A donor in a parabolic well and a parallel magnetic field

The confinement has ω_x = 0.25, and B = 0.2 lies along z. In effective atomic units and without spin, H = ½(p + A)² + 0.03125x² − 1/r, with A = (0, 0.2x, 0). Enclose E, the second level with even parity under (x, y) → (−x, −y) and even parity under z → −z, in the 3D continuum.

Bounds, including intermediate ones, are rounded outwards (lower ones down, upper ones up). Gaps and percentages come from the printed numbers.

Expanded, H = H₀ − 1/r with H₀ = ½p² + 0.05125x² + 0.2x p_y. Its normal modes have Ω⁴ − 0.1025Ω² = 0, or Ω = 0 and 0.3202, and motion along z is free. So its spectrum in the sector starts at E₀ ≈ 0.1601.

Giving 0.3p² to the attraction puts its level n = 2 at −0.125/0.6. Then H₀ − 0.3p² has Ω⁴ − 0.041Ω² = 0, or Ω = 0 and 0.2025, so it's at least 0.1012. Together, E ≥ −0.1072.

To prove E ≥ ε, show that H − ε has at most one negative eigenvalue. For a share t of the kinetic energy, write H − ε = [t(p² + λ²)/2 − 1/r] + W. The bracket is diagonal in the Sturmians, which are Coulomb functions with the common exponent λ and ⟨1/r⟩ = 1. Its entries are tλn − 1, with n = radial nodes + ℓ + 1, so only the first few are negative. If W ≥ 0, then W ≥ WP(PWP)⁻¹PW for any projector P (Aronszajn), and with P on a few Sturmians that leaves a finite matrix. For one function φ, with w = ⟨s, Wφ⟩ on each Sturmian s, the determinant changes sign, so that one negative eigenvalue is lifted, if ⟨φ, Wφ⟩ + Σw²/(tλn − 1) < 0. Sturmians left out of a table have w = 0.

Take t = 0.56, λ = 0.8 and ε = −0.074. Then H₀ − 0.28p² has Ω⁴ − 0.0451Ω² = 0, or Ω = 0 and 0.21237, so it's at least 0.10618. That is at least ε + tλ²/2 = 0.1052, so W ≥ 0. For the single Sturmian φ with nℓ, m = 2s, 0,
  Wφ = [0.704/r − 0.246 + 0.05125x² + 0.2x p_y]φ.
The table has each operator's element between s and φ at λ = 1. By scaling, w is their sum with the weights −0.246/0.8 = −0.3075, 0.05125/0.8³ ≈ 0.1000977 and 0.2/0.8 = 0.25, plus 0.704 for s = φ.
s (nℓ, m) | overlap | x² | x p_y | w | tλn − 1 | w²/(tλn − 1)
1s, 0 | −√2/2 | −3√2/2 | 0 | 0.005096 | −0.552 | −4.7e-5
2s, 0 | 2 | 7 | 0 | 0.7897 | −0.104 | −5.996
3s, 0 | −√6/2 | −4√6 | 0 | −0.6041 | 0.344 | 1.061
3d, 2 | 0 | −15√2/4 | −√2/2 | −0.7076 | 0.344 | 1.456
3d, 0 | 0 | 5√3/2 | 0 | 0.4334 | 0.344 | 0.5460
3d, −2 | 0 | −15√2/4 | √2/2 | −0.3541 | 0.344 | 0.3645
4s, 0 | 0 | 9√2/2 | 0 | 0.6370 | 0.792 | 0.5123
4d, 2 | 0 | 3√3 | √3/2 | 0.7366 | 0.792 | 0.6851
4d, 0 | 0 | −3√2 | 0 | −0.4247 | 0.792 | 0.2277
4d, −2 | 0 | 3√3 | −√3/2 | 0.3036 | 0.792 | 0.1164
5s, 0 | 0 | −√10/2 | 0 | −0.1583 | 1.24 | 0.02021
5d, 2 | 0 | −√42/4 | 0 | −0.1622 | 1.24 | 0.02122
5d, 0 | 0 | √7/2 | 0 | 0.1324 | 1.24 | 0.01414
5d, −2 | 0 | −√42/4 | 0 | −0.1622 | 1.24 | 0.02122
The last column and ⟨φ, Wφ⟩ = 0.7897 add up to −0.16 < 0. That lifts one of the two negative eigenvalues, so E ≥ −0.074.

Now P takes all Sturmians with n ≤ N. The upper bound is Rayleigh–Ritz's in the same shells, with its own λ, and both are checked in interval arithmetic.
N | functions | λ | t | lower | upper | gap/binding | seconds, given λ
2 | 2 | 0.9 | 0.4 | −0.039 | 0.25 | 1.9 | 0.03
3 | 6 | 0.7 | 0.52 | −0.017 | 0.076 | 0.61 | 0.03
5 | 19 | 0.8 | 0.395 | −0.003 | 0.026 | 0.19 | 0.05
7 | 44 | 1 | 0.27 | 0.0017 | 0.0130 | 0.074 | 0.05
10 | 110 | 1 | 0.26 | 0.0056 | 0.0096 | 0.026 | 0.09
14 | 280 | 1.2 | 0.189 | 0.00758 | 0.00819 | 0.0040 | 0.9
17 | 489 | 1.5 | 0.125 | 0.00793 | 0.00806 | 8.6e-4 | 2
With E₀ ≈ 0.160078, the binding energy obeys 0.15201 ≤ E₀ − E ≤ 0.15215, and relative gaps use its lower end. The earlier lower bounds fall short of the best upper one by 76% (shared kinetic energy) and 54% (one-function projection). For a host like GaN (mass 0.22, permittivity 9.5) the energy unit is 66.3 meV, so this level lies about 10.1 meV below E₀ at 25.2 T.

Keeping only the lowest angular momenta, at N = 14 and the same λ, with t searched afresh:
max ℓ | its weight in ψ at N = 17 (uncertified) | lower | upper
0 | 0.5996 | −0.066 | 0.19
2 | 0.3230 | −0.009 | 0.050
4 | 0.0595 | −0.0009 | 0.022
6 | 0.0136 | 0.0030 | 0.0124
8 | 0.0033 | 0.0057 | 0.0095

The best Ritz function's moments (uncertified) are ⟨1/r⟩ ≈ 0.271, ⟨x²⟩ ≈ 1.63, ⟨y²⟩ ≈ 15.0, ⟨z²⟩ ≈ 13.6 and ⟨L_z⟩ ≈ 0.0951.

Other levels, bounded the same way:
sector | level | lower | upper | level − E ≥ | ≤
even m, odd in z | 1 | −0.02354 | −0.02346 | −0.03160 | −0.03139
odd m, even in z | 1 | −0.05452 | −0.05447 | −0.06258 | −0.06240
odd m, odd in z | 1 | 0.0652 | 0.0682 | 0.0571 | 0.0603
even m, even in z | 1 | −0.46462 | −0.46461 | −0.47268 | −0.47254

Varying a factor on the confining frequencies:
factor | E₀ | binding at least | at most
0.3 | 0.1068 | 0.16545 | 0.16579
0.7 | 0.1329 | 0.15403 | 0.15435
1 | 0.1601 | 0.15201 | 0.15215
1.4 | 0.2016 | 0.1509 | 0.1525